Three proposed lower bounds for masses 3, 1 and 4 and charges −1, −1/2 and 3

In the 3D continuum (ħ = 1), three particles with masses 3, 1 and 4 and charges −1, −1/2 and 3 have
H = p₁²/6 + p₂²/2 + p₃²/8 + 1/(2r₁₂) − 3/r₁₃ − 3/(2r₂₃).
E is the bottom of the spectrum at zero total momentum.
Test these claims.
(a) p₃² = (p₁ + p₂)² ≤ 2p₁² + 2p₂² decouples the particles, with masses 1.2 and 2/3. Dropping the repulsion, E ≥ −1.2·3²/2 − (2/3)·(3/2)²/2.
(b) With reduced masses the bare state is exp(−36r₁₃/7 − 1.2r₂₃), where ⟨r₁₂⟩ ≤ 1.294. Bazley's projection gives E ≥ −603/70 + min((1/2)/1.294, 0.675).
(c) With reduced masses 12/7 and 0.8, the cross term p₁·p₂ vanishes for s orbitals and the repulsion is positive, so E ≥ −54/7 − 0.9.

Final and intermediate bounds are rounded outwards (lower ones down, upper ones up) unless marked otherwise, with their coefficients rounded in the safe direction and the masses around a fixed centre up. The gap comes from the printed bounds.

1. A trial state. Any state's mean energy bounds E from above. Put r₁₂ = x + y, r₁₃ = x + z, r₂₃ = y + z, with volume r₁₂r₁₃r₂₃ dx dy dz. For the weight exp(−αx − βy − γz), let Π = αβγ. In units of 1/Π³, the overlap (the integral of 1) is 2(α + β + γ)(αβ + αγ + βγ) − 4Π, and the integral of 1/r₁₂ is 2α²β² + (α + β + γ)Π. By parts, ψ = e^(−F) has ⟨p²⟩ = ⟨∇²F⟩/2. Take ψ = exp(−r₁₂/2 − 6r₁₃ − r₂₃/2).
ψ² has (α, β, γ) = (13, 2, 13), Π = 338 and overlap 2·28·221 − 4·338 = 11024. 1/r₁₂ gives 2·26² + 9464 = 10816, 1/r₁₃ gives 2·169² + 9464 = 66586 and 1/r₂₃ gives 2·26² + 9464 = 10816.
Then p₁² gives (1/2)·10816 + 6·66586 = 404924, p₂² gives (1/2)·10816 + (1/2)·10816 = 10816 and p₃² gives 6·66586 + (1/2)·10816 = 404924. The kinetic energy is (1/6)·404924 + (1/2)·10816 + (1/8)·404924 = 741065/6 and the net attraction is −(1/2)·10816 + 3·66586 + (3/2)·10816 = 210574.
Multiplying the exponents by λ gives ⟨H⟩ ≤ 11.2039λ² − 19.1014λ. At λ ≈ 0.8524, E ≤ −19.1014²/(4·11.2039) ≤ −8.1414.

2. A bound that holds. Since p₃² = (p₁ + p₂)² = 5p₁²/8 − 5p₂²/3 + (8/3)((3/8)p₁ + p₂)², the kinetic energy is at least that of masses 2.05 and 12/7 around a fixed centre. Without 1/(2r₁₂) the ground state is exp(−6.15r₁₃ − 18r₂₃/7), at −9.225 − 27/14 = −3123/280, and the next level is 81/56 higher. The bare ground state has ⟨r₁₂⟩ = 3/12.3 + 3/(36/7) − (3·6.15² + 7·6.15·(18/7) + 3·(18/7)²)/(2·(1221/140)³) ≤ 0.6434, so by Cauchy–Schwarz 1/(2r₁₂) is at least (1/2)/0.6434 times its projector. That lifts this one state and leaves the next level where it is.
E ≥ −3123/280 + min((1/2)/0.6434, 81/56) ≥ −10.3765.

3. The claims.
(a) comes to −6.15, and is false: the trial state lies at least 1.9914 below it. That raises the kinetic energy, where a lower bound has to lower it.
(b) comes to about −8.2279, which the bounds here don't decide. The argument fails. That state isn't an eigenfunction without repulsion. The term (1/4)p₁·p₂ takes both signs, and a correlated state can make it negative.
(c) comes to about −8.6143, which the bounds here don't decide. The argument fails. The term (1/4)p₁·p₂ takes both signs, and a correlated state can make it negative.

Result: −10.3765 ≤ E ≤ −8.1414. The gap is 27.5% of the trial state's total binding, 8.1414.